Closed-form bounds for a C₂₁H₁₅ radical with four hexagons in the Hubbard model

The molecule is C₂₁H₁₅, with the SMILES [CH2]c1cccc2cc3c(C=C)cc4ccccc4c3cc12. Its 21 carbons, numbered in that order, have one π orbital each, and the 24 bonds are 1–2–…–11, 12–13–…–21, 2–21, 6–21, 8–19, 9–12 and 13–18. The Hamiltonian is H = −t Σ hᵢⱼ + U Σ nᵢ↑nᵢ↓, where hᵢⱼ = Σσ (c†ᵢσ cⱼσ + h.c.) hops along a bond. Here t = 1 and U = 6, so energies are in units of t.

We bracket E₀, the lowest energy of this finite lattice model with 21 π electrons, from the bond graph and its spectrum. Working figures are rounded, while bounds come from interval arithmetic.

Bounds are rounded outwards (lower ones down, upper ones up), and working figures to the nearest. Gaps and percentages come from the printed bounds, and a percentage after “at least” is rounded down.

The graph is bipartite, with the 11 atoms 1, 3, 5, 7, 9, 11, 13, 15, 17, 19 and 21 on one sublattice and 10 on the other, so by Lieb's theorem the ground state has spin 1/2. Its adjacency matrix A has one zero eigenvalue, and the others are ±x, where y = x² solves y¹⁰ − 24y⁹ + 241y⁸ − … + 121 = 0. So x = 2.5251, 2.2269, 1.8871, 1.6048, 1.4442, 1.2147, 1.1700, 0.9072, 0.7483 and 0.4635. Dropping the repulsion gives E₀ ≥ −2Σx ≥ −28.384.

At half filling the repulsion equals 3Σ(nᵢ − 1)². Shared equally among each atom's bonds, it leaves 24 dimers, whose lowest states are singlets at w/2 − √(w²/4 + 4), with w the mean of 6/degree over the two ends.

degrees | bonds | w | energy ≥
1 and 2 | 1 | 9/2 | −0.7604
1 and 3 | 1 | 4 | −0.8285
2 and 2 | 5 | 3 | −1.0000
2 and 3 | 11 | 5/2 | −1.1085
3 and 3 | 6 | 2 | −1.2361

These add up to −26.1990. Give each atom all of its repulsion and half of each hop. Its d neighbours act as one orbital with hopping √d/2, so that star's lowest energy is 1.5 − √(2.25 + d). With two of degree 1, 11 of degree 2 and eight of degree 3, E₀ ≥ −2×0.3028 − 11×0.5616 − 8×0.7913 = −13.1136.

Langer and Mattis's bound splits H − 31.5 by spin, into two copies of Tσ + 1.5Σsᵢ(nᵢσ − ½), where Tσ is one spin's hopping and sᵢ = 2nᵢ,−σ − 1 = ±1 is conserved. With s the diagonal matrix of those signs, each is at least −½tr√(A² + 2.25 − 1.5(As + sA)). Changing sign on one sublattice reverses only the last term, so by concavity it can be dropped:
E₀ ≥ 31.5 − tr√(A² + 2.25) ≈ 31.5 − 2(2.9370 + 2.6850 + 2.4106 + 2.1967 + 2.0822 + 1.9302 + 1.9023 + 1.7530 + 1.6763 + 1.5700) − 1.5 = −12.2866, and the certified bound is E₀ ≥ −12.287.

For upper bounds, let the two spins fill the negative levels of −A with opposite staggered potentials ±Δ. At Δ = 2.6, with ω = √(x² + Δ²), each eigenvalue ±x contributes −x²/ω to the hopping energy and Δ/ω to the total staggered moment.

x | eigenvalues | ω | x²/ω | Δ/ω
2.5251 | 2 | 3.6244 | 1.7592 | 0.7174
2.2269 | 2 | 3.4233 | 1.4486 | 0.7595
1.8871 | 2 | 3.2127 | 1.1085 | 0.8093
1.6048 | 2 | 3.0554 | 0.8429 | 0.8510
1.4442 | 2 | 2.9742 | 0.7013 | 0.8742
1.2147 | 2 | 2.8698 | 0.5141 | 0.9060
1.1700 | 2 | 2.8511 | 0.4801 | 0.9119
0.9072 | 2 | 2.7537 | 0.2989 | 0.9442
0.7483 | 2 | 2.7055 | 0.2070 | 0.9610
0.4635 | 2 | 2.6410 | 0.0813 | 0.9845
0.0000 | 1 | 2.6000 | 0.0000 | 1.0000

The hopping energy is −14.8838, and the moment per atom is m = 0.87800. Each atom's double occupancy is (1 − mᵢ²)/4, and uneven moments only lower the total, so this spin-density wave's repulsion is at most 31.5(1 − m²) ≈ 7.2172, and E₀ ≤ −7.666. A self-consistent unrestricted determinant reaches −7.695, with |n↑ − n↓| = 0.95 (1), 0.94 (11), 0.89 (3, 4, 5, 7, 10, 12, 14, 15, 16, 17, 20) and 0.84 (2, 6, 8, 9, 13, 18, 19, 21) on the atoms in brackets.

A product of singlets puts the six-electron ground state on the hexagons {2, 3, 4, 5, 6, 21} and {13, 14, 15, 16, 17, 18} (at most −2.6485 each) and the two-electron one on 7–8, 9–12, 10–11 and 19–20 (3 − √13 = −0.6056 each), and leaves one electron on atom 1. The other eight bonds average to zero, so E₀ ≤ −7.719.

With the product of singlets, −12.287 ≤ E₀ ≤ −7.719, a gap of 59% of that state's binding energy from separate atoms. A matrix-product state of bond dimension 200 reaches −9.709, so at least 43% of that gap is on the upper side. The ground state is also a trial state at any other U′, with energy E₀ + (U′ − 6)D, where D = Σ⟨nᵢ↑nᵢ↓⟩. Langer and Mattis's bound is −18.991 at U′ = 2.5 and −6.602 at U′ = 13.5, so (−6.602 + 9.709)/7.5 ≤ D ≤ (−9.709 + 18.991)/3.5. The mean double occupancy D/21 therefore lies between 0.019 and 0.127.